Contact forces on a line: energy bounds for AAAABBB with masses 1 : 3

Particles on a continuous line, at zero total momentum, have H = Σpᵢ²/2mᵢ − Σgᵢⱼ δ(xᵢ − xⱼ), with ħ = 1, masses m_A = 1 and m_B = 3, and couplings g_AA = 1, g_AB = 4 and g_BB = 1. Like particles are bosons. Bound the bottom E of the spectrum of AAAABBB, and test its stability.

Bounds given as decimals are rounded outwards (lower ones down, upper ones up), and decimal values of ε down. Percentages come from the printed numbers.

Pairs. If the kinetic energy is shared out as Σaᵢⱼpᵢⱼ², with pᵢⱼ conjugate to xᵢ − xⱼ, each attractive pair contributes at least −g²/4a. With μ the reduced mass, the naive a = 1/(12μ) drops the pairs' overall motion, and Hall and Post's a = (mᵢ + mⱼ)/(2μΣm) does not. Their optimized version also mixes spectators' momenta into each pᵢⱼ (particles are numbered alphabetically). Percentages are gaps to the best upper bound, relative to its size.
The attractive pairs AA, AB and BB get a = (1/6, 1/9, 1/18) and E ≥ 6 × (−3/2) + 12 × (−36) + 3 × (−9/2) = −909/2 (176%), or a = (2/13, 8/39, 2/13) and E ≥ 6 × (−13/8) + 12 × (−39/2) + 3 × (−13/8) = −1989/8 (51%). With p₁₂ = (p₁ − p₂)/2, p₁₅ = (p₁ − p₅)/2 − (2/9)(p₂ + p₃ + p₄) − (1/6)(p₆ + p₇) and p₅₆ = (p₅ − p₆)/2, the shares can be a = (0.07766, 0.2698, 0.06228), rounded down, and E ≥ −209.3 (27%).

Orderings. Cut space into the orderings of the particles, and split each contact's g into shares y and y′ for the two orderings that meet there. In one ordering, give the particles numbers u that step up by y from left to right. Completing the squares |∂ᵢΨ + 2mᵢuᵢΨ|², with Σmu shifted to 0, absorbs those shares and leaves the energy ε = −2[Σmu² − (Σmu)²/Σm], so E ≥ min ε. One choice is y = g/2. Another is Barta's, 2mᵢuᵢ = −∂ᵢ ln ψ for ψ = exp(−Σκᵢⱼ|xᵢ − xⱼ|) with κ = μg, and then ε is ψ's local energy. Mirror images are counted together.
Here κ = 1/2 (AA), 3 (AB) and 3/2 (BB).
ordering | ε for y = g/2 | 2mu from ψ | its ε
AAAABBB | −64 | −21/2, −19/2, −17/2, −15/2, 9, 12, 15 | −479/2
AAABABB | −2632/13 | −21/2, −19/2, −17/2, 3, −3/2, 12, 15 | −401/2
AAABBAB | −2062/13 | −21/2, −19/2, −17/2, 3, 6, 9/2, 15 | −383/2
AAABBBA | −64 | −21/2, −19/2, −17/2, 3, 6, 9, 21/2 | −425/2
AABAABB | −2438/13 | −21/2, −19/2, −3, −5/2, −3/2, 12, 15 | −335/2
AABABAB | −4426/13 | −21/2, −19/2, −3, −5/2, 6, 9/2, 15 | −317/2
AABABBA | −2556/13 | −21/2, −19/2, −3, −5/2, 6, 9, 21/2 | −359/2
AABBAAB | −2020/13 | −21/2, −19/2, −3, 0, 7/2, 9/2, 15 | −311/2
AABBABA | −182 | −21/2, −19/2, −3, 0, 7/2, 9, 21/2 | −353/2
AABBBAA | −64 | −21/2, −19/2, −3, 0, 3, 19/2, 21/2 | −407/2
ABAAABB | −2176/13 | −21/2, −9, −7/2, −5/2, −3/2, 12, 15 | −281/2
ABAABAB | −4076/13 | −21/2, −9, −7/2, −5/2, 6, 9/2, 15 | −263/2
ABAABBA | −2286/13 | −21/2, −9, −7/2, −5/2, 6, 9, 21/2 | −305/2
ABABAAB | −4126/13 | −21/2, −9, −7/2, 0, 7/2, 9/2, 15 | −257/2
ABABABA | −352 | −21/2, −9, −7/2, 0, 7/2, 9, 21/2 | −299/2
ABBAAAB | −1948/13 | −21/2, −9, −6, 5/2, 7/2, 9/2, 15 | −263/2
BAAAABB | −142 | −15, −9/2, −7/2, −5/2, −3/2, 12, 15 | −239/2
BAAABAB | −3658/13 | −15, −9/2, −7/2, −5/2, 6, 9/2, 15 | −221/2
BAABAAB | −284 | −15, −9/2, −7/2, 0, 7/2, 9/2, 15 | −215/2
Halving is limited by ABABABA, where u = (0, 2, 4, 6, 8, 10, 12) and E ≥ −2[644 − 78²/13] = −352 (114%). Barta's choice is limited by AAAABBB, and gives E ≥ −479/2 (45%).

Best shares. Maximizing min ε, with y + y′ ≥ g at each contact, is a convex problem, whose solution is rounded here. The last column compares its multipliers with the orderings' probabilities in the best one-term trial state, each rounded so that they add up to 1.
ordering | y | ε | probability
AAAABBB | 0.5, 0.5, 0.5, 4.136, 0.5, 0.5 | −166.2 | 0.040 / 0.031
AAABABB | 0.5, 0.5, 3.54, −0.136, 2.249, 0.5 | −166.2 | 0.046 / 0.038
AAABBAB | 0.5, 0.5, 3.756, 0.5, 1.751, 0.487 | −166.2 | 0.057 / 0.051
AAABBBA | 0.5, 0.5, 3.971, 0.5, 0.5, 3.513 | −166.2 | 0.098 / 0.087
AABAABB | 0.5, 3.045, 0.46, 0.5, 2.487, 0.5 | −166.2 | 0.044 / 0.041
AABABAB | 0.5, 3.2, 0.244, 1.798, 1.513, 0.635 | −166.2 | 0.055 / 0.055
AABABBA | 0.5, 3.366, 0.029, 2.088, 0.5, 3.365 | −166.2 | 0.100 / 0.094
AABBAAB | 0.5, 3.41, 0.5, 2.202, 0.5, 0.857 | −166.2 | 0.057 / 0.059
AABBABA | 0.5, 3.583, 0.5, 1.912, 0.241, 3.143 | −166.2 | 0.107 / 0.101
AABBBAA | 0.5, 3.759, 0.5, 0.5, 3.759, 0.5 | −166.2 | 0.063 / 0.056
ABAAABB | 2.616, 0.955, 0.5, 0.5, 2.682, 0.5 | −166.3 | 0.033 / 0.037
ABAABAB | 2.731, 0.8, 0.5, 2.054, 1.318, 0.776 | −166.2 | 0.043 / 0.050
ABAABBA | 2.861, 0.634, 0.5, 2.343, 0.5, 3.224 | −166.2 | 0.079 / 0.085
ABABAAB | 2.876, 0.59, 1.435, 1.946, 0.5, 0.985 | −166.2 | 0.045 / 0.053
ABABABA | 3.015, 0.417, 1.657, 1.657, 0.417, 3.015 | −166.2 | 0.044 / 0.046
ABBAAAB | 3.082, 0.5, 2.565, 0.5, 0.5, 1.139 | −166.2 | 0.040 / 0.049
BAAAABB | 1.384, 0.5, 0.5, 0.5, 2.86, 0.5 | −166.2 | 0.016 / 0.022
BAAABAB | 1.269, 0.5, 0.5, 2.276, 1.14, 0.918 | −166.2 | 0.021 / 0.029
BAABAAB | 1.124, 0.5, 1.724, 1.724, 0.5, 1.124 | −166.2 | 0.012 / 0.016
So E ≥ −166.3, and with six decimals in y, E ≥ −166.2 (0.91%, 0.2 s).

Upper bounds. The state exp(−Σ c × gap between neighbours) is continuous if each rate c depends only on the two groups that the gap separates, and an ordering then has weight Π1/c, as does its mirror image.
Barta's ψ has c = 21/2 (A|AAABBB), 15 (B|AAAABB), 20 (AA|AABBB), 39/2 (AB|AAABB), 27 (BB|AAAAB), 57/2 (AAA|ABBB), 23 (AAB|AABB), 51/2 (ABB|AAAB) and 36 (BBB|AAAA), and the weighted mean of its ε gives E ≤ −161.3. Rates (9.9, 17, 19, 21, 28, 27, 25, 27, 33) give −164.0, and a sum of six such terms gives −164.7 (15 s).

Result. The same method bounds the fragments, whose energies are the break-up thresholds. For the whole cluster, −166.2 ≤ E ≤ −164.7. The thresholds obey E(AAABBB) ≥ −115.0, E(AAAABB) ≥ −91.8, E(AABBB) + E(AA) ≥ −70.7 and E(AAABB) + E(AB) ≥ −68.5, and the rest are no lower than the last, so AAAABBB is stable by at least 49.